Bounds on the lowest ²Eu and ⁴A₂g levels of He₄H₂⁷⁺ (regular octahedron, R = 0.8 bohr)

Three electrons move in the continuum around fixed nuclei: He(1) and He(2) are the poles of a regular octahedron with every edge R, and He(3), H(1), He(4) and H(2) go round its equator, where R = 0.8. In atomic units Ĥ = h₁ + h₂ + h₃ + 1/r₁₂ + 1/r₁₃ + 1/r₂₃, with h = −∇²/2 − 2/r_He(1) − 2/r_He(2) − 2/r_He(3) − 1/r_H(1) − 2/r_He(4) − 1/r_H(2). Energies omit the nuclear repulsion, 8·2/0.8 + 4·4/0.8 + 1/1.1314 + 2·4/1.1314 ≈ 47.955. The point group is D4h, with He(1) at (0, −0.57, 0) and H(1) at (0, 0, 0.57) and the others placed by symmetry. In each of the sectors ²Eu (transforming like x) and ⁴A₂g (transforming like xy(x² − y²)), the levels are E₀ ≤ E₁ ≤ …, with each multiplet counted once. Enclose E₀.

Bounds are rounded outwards (lower ones and ρ down, upper ones up). Percentage gaps come from the printed numbers.

The simplest bound unites the centres. With the hydrogen-like g_A = −∇²/2 − 10/r_A, h = (1/5)g_He(1) + (1/5)g_He(2) + (1/5)g_He(3) + (1/10)g_H(1) + (1/5)g_He(4) + (1/10)g_H(2), so dropping the repulsion and filling each g's shells gives at least −112.5 for doublets (1s² 2s) and −75 for quartets (1s 2s 2p). The states of h below −2.37 are counted by the eigenvalues above 1 of its Birman–Schwinger kernel. Expanding that in 1710 Sturmians, with a bound on the rest, shows that eigenvalue number 30 is at most 0.941, so there are only 29: 5×a₁g + 5×eu + 4×a₂u + 2×b₁g + 2×b₂g + 2×eg + b₂u + b₁u. Gaussian orbitals |i⟩ approximate those, and 2×a₁g + b₁g + b₂g + eg more allow for correlation. Bounds on their residuals prove h ≥ Σ eᵢ|i⟩⟨i| − 2.37(1 − P), where P projects on all 35. These are the main ones used below, with their radius about the centre of charge, their mean inverse distance from each kind of centre (which shows where they sit) and their e:

orbital | √⟨r²⟩ | ⟨1/r_He(1)⟩ | ⟨1/r_H(1)⟩ | e
1a₁g | 0.610 | 1.66 | 1.53 | −12.990
1eu | 0.801 | 1.54 | 1.18 | −9.345
1a₂u | 0.870 | 1.15 | 1.63 | −8.175
1b₁g | 1.02 | 1.35 | 0.98 | −6.243
2a₁g | 1.3 | 0.94 | 0.92 | −5.950
1eg | 1.3 | 0.89 | 0.93 | −5.009
2eu | 1.7 | 0.77 | 0.69 | −4.460
3eu | 1.8 | 0.68 | 0.62 | −3.225
4eu | 1.9 | 0.60 | 0.62 | −3.072

Without repulsion a configuration has its bare energy, the sum of its e. Bazley's projection restores part of the repulsion: by Cauchy–Schwarz, 1/r₁₂ is at least the operator that is (Q r₁₂ Q)⁻¹ on a set Q of orbital pairs and 0 elsewhere. One use of it is to split Ĥ into pairs, as half the sum of hᵢ + hⱼ + 2/rᵢⱼ. Each term is then above −20.340 (³Eu) as a triplet and −23.156 (¹A₁g) as a singlet. That gives (3/4)(−20.340 − 23.156) ≥ −32.622 for doublets, which have on average 3/2 pairs of each kind, and (3/2)(−20.340) ≥ −30.510 for quartets, whose three pairs are all triplets. With the three projected repulsions kept together, a state with an electron outside P is only known to lie above the other two electrons' bound plus that electron's −2.37. That is a ceiling on the bounds, at −24.531 − 2.37 = −26.901 for doublets and −21.326 − 2.37 = −23.696 for quartets. With all pairs in Q, the sectors with the lowest bounds are:

sector | lowest configuration | bare | configurations | E₀ ≥
²Eu | (1a₁g)² 1eu | −12.990 − 12.990 − 9.345 = −35.325 | 1838 | −31.672
²A₂u | (1a₁g)² 1a₂u | −12.990 − 12.990 − 8.175 = −34.155 | 974 | −30.608
²B₁g | (1a₁g)² 1b₁g | −12.990 − 12.990 − 6.243 = −32.223 | 920 | −28.920
²A₁g | (1a₁g)² 2a₁g | −12.990 − 12.990 − 5.950 = −31.930 | 1034 | −28.860
²B₂g | 1a₁g (1eu)² | −12.990 − 9.345 − 9.345 = −31.680 | 920 | −28.456
⁴A₂g | 1a₁g (1eu)² | −12.990 − 9.345 − 9.345 = −31.680 | 409 | −28.672
⁴Eg | 1a₁g 1eu 1a₂u | −12.990 − 9.345 − 8.175 = −30.510 | 814 | −27.555
⁴Eu | 1a₁g 1eu 1b₁g | −12.990 − 9.345 − 6.243 = −28.578 | 834 | −25.831
⁴B₂u | 1a₁g 1a₂u 1b₁g | −12.990 − 8.175 − 6.243 = −27.408 | 407 | −24.853
⁴B₁u | 1a₁g 1eu 1eg | −12.990 − 9.345 − 5.009 = −27.344 | 407 | −24.837

The next bare energies in ²Eu are (1a₁g)² 2eu at −30.440, (1a₁g)² 3eu at −29.205 and (1a₁g)² 4eu at −29.052. The next bare energies in ⁴A₂g are 1a₁g 1eu 2eu at −26.795, 1a₁g 1eu 3eu at −25.560 and 1a₁g 1eu 4eu at −25.407. With Q limited to pairs of the lowest orbitals (44 s in all), the ceiling and the first two levels' bounds are:

orbitals | ²Eu ceiling | E₀ ≥ | E₁ ≥ | ⁴A₂g ceiling | E₀ ≥ | E₁ ≥
3 | −27.031 | −31.970 | −29.122 | −23.775 | −28.887 | −25.866
4 | −27.015 | −31.954 | −29.106 | −23.775 | −28.887 | −25.866
5 | −27.012 | −31.923 | −29.103 | −23.767 | −28.868 | −25.858
7 | −26.972 | −31.853 | −29.063 | −23.743 | −28.828 | −25.834
12 | −26.961 | −31.789 | −27.834 | −23.723 | −28.750 | −24.617
17 | −26.946 | −31.764 | −27.810 | −23.717 | −28.736 | −24.602
29 | −26.940 | −31.742 | −27.775 | −23.711 | −28.717 | −24.568
31 | −26.908 | −31.698 | −27.735 | −23.701 | −28.697 | −24.552
35 | −26.901 | −31.672 | −27.717 | −23.696 | −28.672 | −24.534

For a normalized ψ of K symmetrized correlated Gaussians, λ = ⟨Ĥ⟩ is an upper bound and r = (Ĥ − λ)ψ is the residual. If λ < ρ ≤ E₁, then (Ĥ − E₀)(Ĥ − ρ) ≥ 0, which gives Temple's E₀ ≥ λ − ‖r‖²/(ρ − λ). Even with half its kinetic energy, h is certified to stay above −15.3. So with T the electrons' kinetic energy and any s > 0, Ĥ + c ≥ (T + s)/2 for c = 45.9 + s/2. Dividing the product by Ĥ + c discounts the residual's short wavelengths, and gives the weighted bound E₀ ≥ λ − μ(ρ + c)/(ρ − λ) for a certified μ ≥ 2⟨r|(T + s)⁻¹|r⟩. Both norms are rounded up far enough to cover the rounding of λ.

²Eu has ρ = −27.717, s = 10 and c = 50.9:

K | λ | ‖r‖² | μ | Temple's bound | weighted bound | seconds
1 | −30.774 | 30.5 | 0.985 | −40.76 | −38.244 | 0.3
2 | −31.175 | 26.1 | 0.515 | −38.73 | −34.628 | 0.6
4 | −31.365 | 18.4 | 0.205 | −36.41 | −32.668 | 1.5
8 | −31.422 | 11.6 | 0.0935 | −34.56 | −32.008 | 3.7
16 | −31.460 | 10.2 | 0.0405 | −34.19 | −31.711 | 13
32 | −31.4746 | 5.68 | 0.0118 | −32.99 | −31.5475 | 40
64 | −31.4785 | 2.71 | 0.00359 | −32.199 | −31.5007 | 140

In the last row ρ − λ = 3.7615, so the weighted bound subtracts 0.00359·23.183/3.7615 ≤ 0.0222.

⁴A₂g has ρ = −24.534, s = 10 and c = 50.9:

K | λ | ‖r‖² | μ | Temple's bound | weighted bound | seconds
1 | −28.139 | 30.7 | 0.708 | −36.66 | −33.318 | 0.5
2 | −28.449 | 22.5 | 0.243 | −34.20 | −30.086 | 1.2
4 | −28.524 | 14.3 | 0.103 | −32.11 | −29.205 | 3.0
8 | −28.563 | 9.70 | 0.0368 | −30.98 | −28.804 | 8.9
16 | −28.5755 | 4.58 | 0.0118 | −29.71 | −28.6525 | 28
32 | −28.5800 | 2.32 | 0.00292 | −29.154 | −28.5991 | 91

In the last row ρ − λ = 4.0460, so the weighted bound subtracts 0.00292·26.366/4.0460 ≤ 0.0191.

Here are the lower bounds together. In brackets is each one's gap to the best upper bound, relative to the ionization energy (the ion's ground energy, from a separate trial function, less this level's upper bound: −24.442 + 31.478 = 7.036 for ²Eu) and the mean electron repulsion (3.007 for ⁴A₂g).

method | ²Eu | ⁴A₂g
united centres | −112.5 (1152%) | −75 (1544%)
bare | −35.325 (55%) | −31.680 (103%)
pairs | −32.622 (16%) | −30.510 (64%)
Bazley, 35 orbitals | −31.672 (2.8%) | −28.672 (3.1%)
Temple | −32.199 (10%) | −29.154 (19%)
weighted | −31.5007 (0.32%) | −28.5991 (0.64%)
E₀ ∈ | [−31.5007, −31.4785] | [−28.5991, −28.5800]

⁴A₂g − ²Eu is in [2.8794, 2.9207], and the first row whose bound on ⁴A₂g proves that order is "pairs". Adding at least 47.954 for the centres puts ²Eu above 16.453, at least 22.453 above separated ground-state He⁺ + He⁺ + He⁺ + He²⁺ + H⁺ + H⁺ (−2 − 2 − 2 = −6). Adding at least 47.954 for the centres puts ⁴A₂g above 19.354, at least 25.354 above separated ground-state He⁺ + He⁺ + He⁺ + He²⁺ + H⁺ + H⁺. The lowest doublet is ²Eu, as the same methods give ²A₂u ≥ −30.608, ²B₁g ≥ −28.920, ²A₁g ≥ −28.860 and at least −28.456 in every other sector. The lowest quartet is ⁴A₂g, as the same methods give ⁴Eg ≥ −27.555, ⁴Eu ≥ −25.831, ⁴B₂u ≥ −24.853 and at least −24.837 in every other sector. The last trial functions have these means, which are not bounds (Σ runs over the electrons or their pairs, and equivalent centres are averaged):

state | kinetic energy | r₁₂ | Σ1/rᵢⱼ | Σ1/r_He(1) | Σ1/r_H(1)
²Eu | 10.823 | 1.01 | 3.664 | 4.715 | 4.125
⁴A₂g | 12.900 | 1.13 | 3.007 | 4.613 | 3.791